Raising a 2-RDM bound without knowing the answer: the valence electrons of alane with its Al–H4 bond stretched to 3.25 Å

Alane (AlH₃, SMILES [AlH3]), with its Al–H4 bond stretched from 1.55 to 3.25 Å. Bond lengths in Å: Al–H2, Al–H3 1.55. We keep 6 electrons in 7 localized RHF/6-31G orbitals, and freeze the other 10. Filled in the mean field: 1 = σ(Al–H2), 2 = σ(Al–H3), 3 = σ(Al–H4). Empty: 4 = p(Al), 5 = σ*(Al–H4), 6 = σ*(Al–H2), 7 = σ*(Al–H3).

H = Σ h_pq E_pq + ½ Σ (pq|rs)(E_pq E_rs − δ_qr E_ps), where E_pq = a_p†a_q + b_p†b_q, and a and b annihilate up and down electrons. Our bounds are for this finite model, defined by these rounded integrals, with h_pq = h_qp, (pq|rs) = (qp|rs) = (rs|pq) and all others zero. Repulsion integrals under 15 were replaced by their mean field. All energies are in millihartree.
h11 = −1885, h22 = −1885, h33 = −1358, h44 = −1455, h55 = −1354, h66 = −1341, h77 = −1341, h12 = −61, h13 = −24, h15 = −6, h16 = 7, h17 = −52, h23 = −24, h25 = −6, h26 = −52, h27 = 7, h35 = −131, h36 = −49, h37 = −49, h56 = −45, h57 = −45, h67 = −129
(11|11) = 530, (11|22) = 235, (11|33) = 175, (11|44) = 281, (11|55) = 229, (11|66) = 464, (11|77) = 248, (22|22) = 530, (22|33) = 175, (22|44) = 281, (22|55) = 229, (22|66) = 248, (22|77) = 464, (33|33) = 369, (33|44) = 196, (33|55) = 323, (33|66) = 189, (33|77) = 189, (44|44) = 312, (44|55) = 240, (44|66) = 278, (44|77) = 278, (55|55) = 325, (55|66) = 237, (55|77) = 237, (66|66) = 441, (66|77) = 256, (77|77) = 441
(14|14) = 23, (15|15) = 15, (16|16) = 119, (24|24) = 23, (25|25) = 15, (27|27) = 119, (35|35) = 118, (45|45) = 15, (46|46) = 24, (47|47) = 24, (56|56) = 20, (57|57) = 20, (67|67) = 15
(11|16) = −104, (11|17) = −18, (11|25) = −16, (11|26) = 35, (11|27) = 29, (11|35) = 55, (11|36) = 43, (11|57) = −32, (11|67) = 22, (22|15) = −16, (22|16) = 29, (22|17) = 35, (22|26) = −18, (22|27) = −104, (22|35) = 55, (22|37) = 43, (22|56) = −32, (22|67) = 22, (33|15) = 19, (33|16) = 19, (33|25) = 19, (33|27) = 19, (33|35) = −88, (33|36) = −20, (33|37) = −20, (33|56) = 28, (33|57) = 28, (44|16) = 28, (44|27) = 28, (44|35) = 56, (44|36) = 16, (44|37) = 16, (55|16) = 25, (55|27) = 25, (55|35) = −34, (55|56) = 17, (55|57) = 17, (66|16) = −96, (66|26) = 26, (66|27) = 26, (66|35) = 52, (66|36) = 37, (66|57) = −21, (66|67) = 15, (77|16) = 26, (77|17) = 26, (77|27) = −96, (77|35) = 52, (77|37) = 37, (77|56) = −21, (77|67) = 15
(13|16) = 18, (14|46) = 21, (23|27) = 18, (24|47) = 21, (35|36) = 23, (35|37) = 23

We want a good lower bound on the energy E of the lowest singlet, and will compare with a trial state only at the end. The variational 2-RDM (two-electron reduced density matrix) lower bound, or bootstrap, is a semidefinite program. Its unknowns are the one- and two-body moments (expectation values), and it minimizes ⟨H⟩ under conditions that the true state meets. The moments that it finds, the minimizer, need not be those of any state. They can be taken real, and averaged over spin rotations and the changes of orbitals' signs that leave H unchanged. We start with the sum rules ⟨N⟩ = 6, ⟨E_pq N⟩ = 6⟨E_pq⟩ and ⟨S²⟩ = 0, and with ⟨O†O⟩ ≥ 0 for every O that removes two electrons (the P condition), adds two (Q) or moves one (G). At each step we try further conditions, going on to larger ones, up to a limit, if none gains much. We shortlist them by their results, and from that list keep the cheapest that gains at least half as much as the best.

For orbital 1, say, α1 = a1†a1, β1 = b1†b1, α1′ = 1 − α1, n1 = E11, m1 = 2 − n1, S1 is its spin, and z1, s1 and d1 project on zero, single and double occupation. Numbers are computed in floating point unless they are called proved. Proved bounds are rounded outwards. Unproved energies and gains can be off by 1 in their last digit, as we round them so that they add up. Working uses the printed numbers, an expectation value given without working uses the unrounded moments, and a 0 may be a small number rounded.

Step 1. P, Q and G give −6582.069. We show a few of the moments, rounded, in units of 10⁻⁴.
moment | meaning | minimizer
m3 | holes in σ(Al–H4) | 4424
n5 | electrons in σ*(Al–H4) | 3776
n6 | electrons in σ*(Al–H2) | 584
m3n5 | holes in σ(Al–H4) times electrons in σ*(Al–H4) | 7229
m3n6 | holes in σ(Al–H4) times electrons in σ*(Al–H2) | 907
m3n7 | holes in σ(Al–H4) times electrons in σ*(Al–H3) | 907
S5·S6 | spin correlation of σ*(Al–H4) and σ*(Al–H2) | −174
S5·S7 | spin correlation of σ*(Al–H4) and σ*(Al–H3) | −174
S3·S5 | spin correlation of σ(Al–H4) and σ*(Al–H4) | −120
E53² | a pair from σ(Al–H4) to σ*(Al–H4) | −6719
E61² | a pair from σ(Al–H2) to σ*(Al–H2) | −2292
E72² | a pair from σ(Al–H3) to σ*(Al–H3) | −2292

Erdahl's T2 condition is ⟨O†O + OO†⟩ ≥ 0 for any sum O of products of a creator followed by two annihilators. The three-body terms cancel. The negative eigenvalues of the whole T2 matrix, over spin orbitals, add up to −16764 in those units, with most weight on products of the orbitals 5†16 (2%), 5†27 (2%), 3†16 (2%) and 3†27 (2%).

To find the numbered tests, we scan thousands of simple inequalities at the minimizer, and pick a few that it breaks, favouring short ones with a large estimated gain.

(1) This tests the amplitude for moving an electron from σ(Al–H2) to σ*(Al–H4) with the T2 operators u = b1†a1a3, v = b1†a3a5 and w = b2†a1a3, writing (u,v) for ⟨u†v + vu†⟩.
(u,u) = ⟨α1β1′α3 + α1′β1α3′⟩ = ⟨½ m1 − z1 + ⅔ S1·S3⟩ = ½(384) − 175 + ⅔(−25) ≈ 0.3
(v,v) = ⟨β1′α3α5 + β1α3′α5′⟩ = ⟨½ m3 − ¼ m1m3 + ¼ m1n5 − ¼ m3n5 + ⅓ S1·S3 + ⅓ S1·S5 + ⅓ S3·S5⟩ = ½(4424) − ¼(469) + ¼(355) − ¼(7229) + ⅓(−25) + ⅓(−3) + ⅓(−120) ≈ 327
(w,w) = ⟨α1β2′α3 + α1′β2α3′⟩ = ⟨½ m2 − ¼ m1m2 + ¼ m1m3 − ¼ m2m3 + ⅓ S1·S2 + ⅓ S1·S3 + ⅓ S2·S3⟩ = ½(384) − ¼(378) + ¼(469) − ¼(469) + ⅓(1) + ⅓(−25) + ⅓(−25) ≈ 81
(u,v) = ⟨−a5†a1β1′ + a5†a1α3′⟩ = ⟨−½ E51m1 + ⅙ E51m3 + ⅙ E53E31⟩ = −½(5) + ⅙(398) + ⅙(94) = 79.5
(u,w) = ⟨−b2†b1 + b2†b1α1′ + b2†b1α3′⟩ = ⟨−½ E21 + ½ E21m1 + ⅓ E21m3 − ⅙ E23E31⟩ = −½(13) + ½(9) + ⅓(−105) − ⅙(−34) ≈ −31
(v,w) = ⟨a5†b2†b1a1⟩ = ⟨½ E21E51⟩ = ½(11) = 5.5
For O = 5u − v + w, (O,O) = 25(0.3) + 327 + 81 − 10(79.5) + 10(−31) − 2(5.5) = −700.5, which is impossible.

T1 is like T2, but for products of three annihilators.
(2) This tests the amplitude for moving an electron from σ(Al–H2) to σ*(Al–H3) with the T1 operators u = a1a3a6, v = a2a3a7 and w = a3a6a7.
(u,u) = ⟨α1α3α6 + α1′α3′α6′⟩ = ⟨½ n6 + ¼ m1m3 − ¼ m1n6 − ¼ m3n6 + ⅓ S1·S3 + ⅓ S1·S6 + ⅓ S3·S6⟩ = ½(584) + ¼(469) − ¼(632) − ¼(907) + ⅓(−25) + ⅓(1) + ⅓(−49) ≈ 0.2
(v,v) = ⟨α2α3α7 + α2′α3′α7′⟩ = ⟨½ n7 + ¼ m2m3 − ¼ m2n7 − ¼ m3n7 + ⅓ S2·S3 + ⅓ S2·S7 + ⅓ S3·S7⟩ = ½(584) + ¼(469) − ¼(632) − ¼(907) + ⅓(−25) + ⅓(1) + ⅓(−49) ≈ 0.2
(w,w) = ⟨α3α6α7 + α3′α6′α7′⟩ = ⟨½ m3 − ¼ m3n6 − ¼ m3n7 + ¼ n6n7 + ⅓ S3·S6 + ⅓ S3·S7 + ⅓ S6·S7⟩ = ½(4424) − ¼(907) − ¼(907) + ¼(296) + ⅓(−49) + ⅓(−49) + ⅓(−6) ≈ 1798
(u,v) = ⟨a2†a7†a6a1⟩ = ⟨⅙ E21E76 − ⅙ E71E26⟩ = ⅙(16) − ⅙(−16) ≈ 5.3
(u,w) = ⟨−a7†a1α3′ + a7†a1α6⟩ = ⟨−⅙ E71m3 + ⅙ E71n6 − ⅙ E73E31 − ⅙ E61E76⟩ = −⅙(−561) + ⅙(−29) − ⅙(−315) − ⅙(−4) ≈ 142
(v,w) = ⟨a6†a2α3′ − a6†a2α7⟩ = ⟨⅙ E62m3 − ⅙ E62n7 + ⅙ E63E32 + ⅙ E72E67⟩ = ⅙(−561) − ⅙(−29) + ⅙(−315) + ⅙(−4) ≈ −142
For O = 9u − 9v − w, (O,O) = 81(0.2) + 81(0.2) + 1798 − 162(5.3) − 18(142) + 18(−142) ≈ −4140, which is impossible.

T2′ extends T2 by letting each of its two squares add its own single annihilators, on any of the same orbitals, to O. Braces limit O to some orbitals. Three sets in braces give the orbitals for each of O's three factors. Doublet or quartet limits O to that spin. We can ask that a few orbitals have a positive reduced density matrix, with only the electron numbers and spins that the other orbitals can complete. Its higher moments are new unknowns, shared with any other condition on those orbitals. The Brillouin conditions are ⟨[H, E_pq]⟩ = 0, which holds in any eigenstate.
A condition's cost is its number of Lagrange multipliers: one for an equation or inequality, and r(r + 1)/2 for each spin block with r rows, which makes 3724 for P, Q and G. Its least eigenvalue is that of its matrix at the current minimizer, in the moments' units, with a row for each distinct product of operators. Its gain is the rise in the bound when we add it and solve again. A density matrix has a row for each allowed state. Higher moments are chosen to make the least eigenvalue as large as possible, even where kept conditions share them.
To search for good orbitals for a type of condition, we estimate the gains of many choices, solve with up to three of the most promising, and list the best. Other candidates may just take the orbitals of a numbered test. In all we solve with 20 conditions, and list 10.
condition | cost | least eigenvalue | gain
(2) alone | 1 | – | 0.151
(1) with any coefficients | 6 | −28 | 0.160
(2) with any coefficients | 6 | −27 | 0.152
Brillouin conditions | 21 | – | 0.000
quartet T2 on {1,2,5} | 45 | −30 | 0.280
T2 on {1,2}†{3}{1,5} | 46 | −31 | 0.163
T2′ on {6,7} | 81 | −13 | 0.075
density matrix of {1,5,6} | 105 | −3.3 | 0.568
T2′ on {2,5}†{5}{1,2} | 115 | −25 | 0.099
T2 on {1,2,5}†{1,2}{5,7} | 378 | −41 | 0.395
Nothing comes from the Brillouin conditions, since P, Q and G are the same in any orbitals, so that no rotation of the minimizer can lower its energy. We keep the density matrix of {1,5,6}, and the bound rises to −6581.501.

Step 2. From here on we mostly pick moments that have changed a lot, or that a test below depends on.
moment | meaning | last minimizer | minimizer
m1 | holes in σ(Al–H2) | 384 | 380
n5n6 | electrons in σ*(Al–H4) times electrons in σ*(Al–H2) | 500 | 404
S3·S4 | spin correlation of σ(Al–H4) and p(Al) | −57 | −37
E21 | an electron from σ(Al–H2) to σ(Al–H3) | 13 | 26
E76 | an electron from σ*(Al–H2) to σ*(Al–H3) | 302 | 312

The negative eigenvalues of T1 add up to −2869, led by 156 (8%), 237 (8%), 257 (5%) and 247 (4%). Those of T2 add up to −14881, led by 3†16 (2%), 5†27 (2%), 3†27 (2%) and 3†25 (2%).

(3) This tests the amplitude for moving an electron from σ(Al–H3) to σ*(Al–H2) with the T1 operators u = a1a5a6, v = a2a5a7 and w = a1a2a5.
(u,u) = ⟨α1α5α6 + α1′α5′α6′⟩ = ⟨½ m1 − ¼ m1n5 − ¼ m1n6 + ¼ n5n6 + ⅓ S1·S5 + ⅓ S1·S6 + ⅓ S5·S6⟩ = 4
(v,v) = ⟨α2α5α7 + α2′α5′α7′⟩ = ⟨½ m2 − ¼ m2n5 − ¼ m2n7 + ¼ n5n7 + ⅓ S2·S5 + ⅓ S2·S7 + ⅓ S5·S7⟩ = 16
(w,w) = ⟨α1α2α5 + α1′α2′α5′⟩ = ⟨½ n5 + ¼ m1m2 − ¼ m1n5 − ¼ m2n5 + ⅓ S1·S2 + ⅓ S1·S5 + ⅓ S2·S5⟩ = 1796
(u,v) = ⟨a2†a7†a6a1⟩ = ⟨⅙ E21E76 − ⅙ E71E26⟩ = 5
(u,w) = ⟨a6†a2α1′ − a6†a2α5⟩ = ⟨⅙ E62m1 − ⅙ E62n5 + ⅙ E61E12 + ⅙ E52E65⟩ = 145
(v,w) = ⟨−a7†a1α2′ + a7†a1α5⟩ = ⟨−⅙ E71m2 + ⅙ E71n5 − ⅙ E72E21 − ⅙ E51E75⟩ = −127
For O = 10u − 6v − w, (O,O) = 100(4) + 36(16) + 1796 − 120(5) − 20(145) + 12(−127) = −2252, which is impossible.

(4) This tests the amplitude for moving an electron from σ*(Al–H2) to σ*(Al–H3) with the T2 operators u = b6†a6a7 and v = b7†a6a7.
(u,u) = ⟨α6β6′α7 + α6′β6α7′⟩ = ⟨½ n6 − d6 + ⅔ S6·S7⟩ = ½(581) − 144 + ⅔(−5) ≈ 143
(v,v) = ⟨α6α7β7′ + α6′α7′β7⟩ = ⟨½ n7 − d7 + ⅔ S6·S7⟩ = ½(580) − 143 + ⅔(−5) ≈ 144
(u,v) = ⟨b7†b6 − b7†b6α6 − b7†b6α7⟩ = ⟨½ E76 − ½ E76n7 − ½ n6E76⟩ = ½(312) − ½(−4) − ½(0) = 158
For O = u − v, (O,O) = 143 + 144 − 2(158) = −29, which is impossible.

We solve with 18 conditions, and list 10.
condition | cost | least eigenvalue | gain
(3) alone | 1 | – | 0.095
(4) with any coefficients | 3 | −15 | 0.067
T2 on {6,7}†{6}{7} | 13 | −15 | 0.067
Brillouin conditions | 21 | – | 0.032
density matrix of {2,5,7} | 105 | −3.4 | 0.492
density matrices of {2,5,6}, {2,5,7} and {5,6,7} | 315 | −4.0 | 0.823
T2 on {1,2,5}†{1,2}{5,7} | 378 | −28 | 0.205
T2 on {2,3,5,6,7}†{2}{1,5,7} | 585 | −37 | 0.362
T2′ on {2,5,6,7}†{2,5}{2,7} | 744 | −42 | 0.376
T1 on {2,3,5}{2,3,6,7}{3,5,6,7} | 796 | −63 | 1.090
We keep the density matrices of {2,5,6}, {2,5,7} and {5,6,7}, and the bound rises to −6580.678.

Step 3.
moment | meaning | last minimizer | minimizer
m1 | holes in σ(Al–H2) | 380 | 375
m2n5 | holes in σ(Al–H3) times electrons in σ*(Al–H4) | 369 | 272
n5n7 | electrons in σ*(Al–H4) times electrons in σ*(Al–H3) | 532 | 392
E21 | an electron from σ(Al–H2) to σ(Al–H3) | 26 | 35
E75 | an electron from σ*(Al–H4) to σ*(Al–H3) | 984 | 995

The negative eigenvalues of T1 add up to −2517, led by 257 (7%), 156 (7%), 237 (6%) and 136 (5%). Those of T2 add up to −12376, led by 3†16 (2%), 3†27 (2%), 1†35 (2%) and 2†35 (2%).

(5) This tests the amplitude for moving an electron from σ(Al–H2) to σ*(Al–H4) with the T2 operators u = b1†a1a3, v = b1†a3a5, w = b2†a1a3 and x = b4†a1a4.
(u,u) = ⟨α1β1′α3 + α1′β1α3′⟩ = ⟨½ m1 − z1 + ⅔ S1·S3⟩ = 4
(v,v) = ⟨β1′α3α5 + β1α3′α5′⟩ = ⟨½ m3 − ¼ m1m3 + ¼ m1n5 − ¼ m3n5 + ⅓ S1·S3 + ⅓ S1·S5 + ⅓ S3·S5⟩ = 299
(w,w) = ⟨α1β2′α3 + α1′β2α3′⟩ = ⟨½ m2 − ¼ m1m2 + ¼ m1m3 − ¼ m2m3 + ⅓ S1·S2 + ⅓ S1·S3 + ⅓ S2·S3⟩ = 80
(x,x) = ⟨α1α4β4′ + α1′α4′β4⟩ = ⟨½ n4 − d4 + ⅔ S1·S4⟩ = 25
(u,v) = ⟨−a5†a1β1′ + a5†a1α3′⟩ = ⟨−½ E51m1 + ⅙ E51m3 + ⅙ E53E31⟩ = 59
(u,w) = ⟨−b2†b1 + b2†b1α1′ + b2†b1α3′⟩ = ⟨−½ E21 + ½ E21m1 + ⅓ E21m3 − ⅙ E23E31⟩ = −24
(u,x) = ⟨−a3†b4†b1a4⟩ = ⟨−⅙ E31n4 − ⅓ E41E34⟩ = 9
(v,w) = ⟨a5†b2†b1a1⟩ = ⟨½ E21E51⟩ = 9
(v,x) = 0
(w,x) = ⟨−a3†b4†b2a4⟩ = ⟨−⅙ E32n4 − ⅓ E42E34⟩ = 6
For O = 5u − v + w − x, (O,O) = 25(4) + 299 + 80 + 25 − 10(59) + 10(−24) − 10(9) − 2(9) + 2(0) − 2(6) = −446, which is impossible.

We solve with 13 conditions, and list 6.
condition | cost | least eigenvalue | gain
(5) with any coefficients | 10 | −17 | 0.046
T2′ on {3,4} | 81 | −1.9 | 0.001
quartet T2 on {1,3,5,6} | 300 | −39 | 0.350
density matrices of {1,3,5}, {1,3,6}, {2,3,5} and {2,3,7} | 420 | −2.9 | 0.696
T2 on {1,2,3,5,7}†{1}{2,3,6,7} | 1030 | −33 | 0.368
T1 on {6,7}{1,2,3,5}{2,3,5,6} | 1039 | −54 | 0.870
We keep the density matrices of {1,3,5}, {1,3,6}, {2,3,5} and {2,3,7}, and the bound rises to −6579.982.

Step 4.
moment | meaning | last minimizer | minimizer
n4 | electrons in p(Al) | 212 | 179
m1m3 | holes in σ(Al–H2) times holes in σ(Al–H4) | 401 | 278
n4n7 | electrons in p(Al) times electrons in σ*(Al–H3) | 187 | 90
E53² | a pair from σ(Al–H4) to σ*(Al–H4) | −6741 | −6767
E43E54 | electrons from σ(Al–H4) to p(Al) and from p(Al) to σ*(Al–H4) | −37 | −64

The negative eigenvalues of T1 add up to −1857, led by 257 (9%), 156 (8%), 136 (5%) and 247 (5%). Those of T2 add up to −8829, led by 3†27 (3%), 3†16 (2%), 1†27 (2%) and 5†16 (2%).

(6) This tests the amplitude for moving an electron from σ(Al–H4) to σ*(Al–H4) with the T2 operators u = b4†a3a4 and v = b4†a4a5.
(u,u) = ⟨α3α4β4′ + α3′α4′β4⟩ = ⟨½ n4 − d4 + ⅔ S3·S4⟩ = ½(179) − 69 + ⅔(−33) = −1.5, which is already impossible
(v,v) = ⟨α4β4′α5 + α4′β4α5′⟩ = ⟨½ n4 − d4 + ⅔ S4·S5⟩ = ½(179) − 69 + ⅔(−13) ≈ 11.8
(u,v) = ⟨−a5†a3α4 + a5†a3β4⟩ = ⟨⅙ E53n4 + ⅓ E43E54⟩ = ⅙(−4) + ⅓(−64) = −22
For O = u + v, (O,O) = −1.5 + 11.8 + 2(−22) ≈ −34, which is impossible.

We solve with 17 conditions, and list 8.
condition | cost | least eigenvalue | gain
T2 on {4}†{4}{3,5} | 13 | −18 | 0.070
Brillouin conditions | 21 | – | 0.030
T2′ on {3,4} | 81 | −1.5 | 0.001
(6) for every choice of orbitals | 105 | – | 0.060
quartet T2 on {1,2,5,7} | 300 | −28 | 0.219
density matrix of {1,2,5,7} | 902 | −1.5 | 1.208
T2′ on {1,2}†{1,5,7}{2,3,7} | 1126 | −34 | 0.273
T1 on {1,3,7}{2,5,6}{1,2,6,7} | 1347 | −41 | 0.945
We keep the density matrix of {1,2,5,7}, and the bound rises to −6578.774.

Step 5. The unit is now 10⁻⁵.
moment | meaning | last minimizer | minimizer
n4 | electrons in p(Al) | 1787 | 1666
m1m2 | holes in σ(Al–H2) times holes in σ(Al–H3) | 2951 | 1096
m1n7 | holes in σ(Al–H2) times electrons in σ*(Al–H3) | 2375 | 560
S3·S4 | spin correlation of σ(Al–H4) and p(Al) | −333 | −345
E65 | an electron from σ*(Al–H4) to σ*(Al–H2) | 9829 | 9917

The negative eigenvalues of T1 add up to −12792, led by 146 (8%), 126 (7%), 247 (7%) and 257 (6%). Those of T2 add up to −52726, led by 3†16 (3%), 3†27 (3%), 2†35 (2%) and 7†16 (2%).

(7) W = 2 S3·S4 + S4·S5 vanishes unless p(Al) has an unpaired electron. If only orbital 3 has one too, W ≥ −3/2, and if only 5 has, W ≥ −¾. If both have, W is ¾ in the quartet and −¾ ± ½√3 in the doublets. So, rounding down, W ≥ −(13/8) s4.
⟨(13/8) s4 + 2 S3·S4 + S4·S5⟩ = (13/8)(417) + 2(−345) + (−144) ≈ −156, which is impossible.

(8) The spin of p(Al) can't pair fully with σ(Al–H4) and σ*(Al–H4) at once. They have spin j ≤ 1, and its product with a spin ½ is at least −(j + 1)/2. So S4·(S3 + S5) ≥ −s4.
⟨s4 + S3·S4 + S4·S5⟩ = 417 + (−345) + (−144) = −72, which is impossible.

We solve with 31 conditions, and list 12. From a long list like this one we also drop some at random, but never the best of all.
condition | cost | least eigenvalue | gain
(7) alone | 1 | – | 0.018
(8) alone | 1 | – | 0.012
(8) for every choice of orbitals | 105 | – | 0.012
density matrix of {3,4,5} | 105 | −9.7 | 0.090
T2′ on {3,4,5} | 606 | −153 | 0.086
quartet T2 on {2,3,5,6,7} | 1275 | −273 | 0.601
T1 on {1,3,7}{2,5,6}{1,2,6,7} | 1347 | −281 | 0.591
T2 on {1,2,3,5,6,7}†{1}{2,3,5,6} | 1476 | −200 | 0.342
T1 on {1,2,3,5,6,7} | 2695 | −387 | 1.199
T2′ on {1,3,5,6} | 2928 | −261 | 0.214
T2′ on {1,2,3,5,6,7}†{1,2}{5,6,7} | 4236 | −244 | 0.398
T1 on {1,2,3}{1,3,5,6,7}{2,3,4,5,6,7} | 4412 | −356 | 1.142
We keep quartet T2 on {2,3,5,6,7}, and the bound rises to −6578.173.

We stop here, at our limit of five steps.

How much is still missing? The bound has risen by 3.896, while the sum of T2's negative eigenvalues, in units of 10⁻³, has gone from −1676 to −390. But that sum can't see what T2 itself misses, so a small one doesn't mean a small gap. To know, we need an upper bound.
A configuration lists the number of electrons in each orbital. The upper bound comes from a trial state, here the lowest singlet eigenvector, at −6575.154. Its main configurations, with their weights rounded down, are 2220000 76.3%, 2200200 14.4%, 2200110 1.8%, 2200101 1.8%, 2210100 1.6%, 0220020 0.86%. So the gap was 6.915 and is now 3.019, with 56% of it closed.

These five additions cost 3017. Leaving out each addition in turn would lose 0.141, 0.030, 0.325, 1.138 and 0.601. For comparison, P, Q and G would leave 1.856 with all of T1 at a cost of 6958, or 0.121 with all of T2′ at a cost of 74781.

For the conditions that we kept, the Lagrange multipliers write H as a constant plus terms with nonnegative expectation values (a sum-of-squares certificate, too long to print). Rounding them and the trial state, checking in exact arithmetic and rounding the result outwards proves −6578.174 ≤ E ≤ −6575.154.
Evaluating the certificate in the trial state shows where the remaining gap is, rounded so as to add up: 0.424 in P, 0.502 in Q, 0.906 in G, 0.105 in the density matrix of {1,5,6}, 0.025 in the density matrices of {2,5,6}, {2,5,7} and {5,6,7}, 0.222 in the density matrices of {1,3,5}, {1,3,6}, {2,3,5} and {2,3,7}, 0.455 in the density matrix of {1,2,5,7} and 0.380 in quartet T2 on {2,3,5,6,7}.